Relaxation rate of a birth–death process with saturable gain

A count n = 0, 1, 2, … rises by one at rate b(n) = 0.5n + 4(n + 1)/(n + 5) (division + saturable gain) and falls by one at rate d(n) = 0.1n(n + 2) + min(n, 2) (recombination with an excess partner + service). Bound the generator's gap Δ, with no cut-off on n.

Bounds are rounded outwards (lower ones down, upper ones up), and the constant B in Hardy's inequality is rounded up. Percentages come from the printed bounds.

For any observable f, the differences f(n+1) − f(n) decay under a tridiagonal matrix whose row n is −d(n), a(n) = b(n) + d(n+1), −b(n+1). Constants drop out, so its lowest level is Δ. A positive trial vector with successive ratios v(n) gives Chen's Barta-type bound Δ ≥ inf κ(n), κ = a(n) − d(n)/v(n−1) − b(n+1)v(n).
With v = 1, κ = (n³ + 10n² + 19n − 110)/[5(n + 5)(n + 6)] for n ≥ 2, and runs 4/15, 13/21, −3/35, 8/45, 19/45, 36/55, …. Its least value is at n = 2, and gives no bound.

From π(n+1)/π(n) = b(n)/d(n+1), the equilibrium π runs 0.321, 0.197, 0.129, 0.100, 0.080, 0.061, 0.044, 0.029, 0.018, 0.010, 0.0054, 0.0026, …, with median 1. Hardy's inequality gives Δ ≥ 1/(4B), where B is the largest product of a tail's probability and the resistance Σ1/(πb) between it and the median. From the unrounded π, the largest on each side are 1/b(0) = 5/4 for n = 0 and 0.253 × 8.47 for n ≥ 4. So Δ ≥ 1/(4 × 2.15) ≥ 0.116.

To force κ ≥ x, take p(n) = b(n+1)v(n) from the pivots p(n) = a(n) − x − b(n)d(n)/p(n−1):
n | b | d | a | p at x = 0.42, rounded down | at 0.43, up
0 | 0.8 | 0 | 2.1 | 1.68 | 1.67
1 | 11/6 | 1.3 | 139/30 | 2.794 | 2.777
2 | 19/7 | 2.8 | 87/14 | 3.074 | 3.048
3 | 3.5 | 3.5 | 7.9 | 3.494 | 3.451
4 | 38/9 | 4.4 | 175/18 | 3.985 | 3.909
5 | 4.9 | 5.5 | 11.7 | 4.517 | 4.376
6 | 61/11 | 6.8 | 1523/110 | 5.077 | 4.799
7 | 37/6 | 8.3 | 97/6 | 5.665 | 5.072
8 | 88/13 | 10 | 2427/130 | 6.3 | 4.893
9 | 103/14 | 11.9 | 299/14 | 7.04 | 3.035
10 | 119/15 | 14 | 727/30 | 8.036 | −12.79
11 | 8.5 | 16.3 | 27.3 | 9.638 | –
12 | 154/17 | 18.8 | 1039/34 | – | –
As p(11) ≥ b(12), continue with v = 1. Then κ(12 + j) − 0.42 ≥ (10j³ + 439j² + 6175j + 26434)/[50(j + 17)(j + 18)] ≥ 0, so Δ ≥ 0.42. The pivot −12.79 shows that a finite block has a level at or below 0.43, so Δ ≤ 0.43.

The same two tests, with x optimized:
pivots kept | tail v | Δ ≥ | Δ ≤ | width over the best upper bound | seconds
3 | 1 | 0.177 | 1.01 | 198% | 0.1
5 | 1 | 0.272 | 0.642 | 88% | 0.1
8 | 1 | 0.394 | 0.465 | 17% | 0.1
10 | 1 | 0.4165 | 0.434 | 4.2% | 0.1
13 | 1 | 0.42127 | 0.42248 | 0.29% | 0.1
15 | 1 | 0.421508 | 0.42167 | 0.038% | 0.1
18 | 1 | 0.421535 | 0.421541 | 0.0014% | 0.1

So 0.421535 ≤ Δ ≤ 0.421541, a width of 0.0014% of the upper bound. Hardy reaches 28% of that bound. The test function n has ⟨b⟩/Var n ≈ 2.66/5.80, about 1.09 times that bound (uncertified).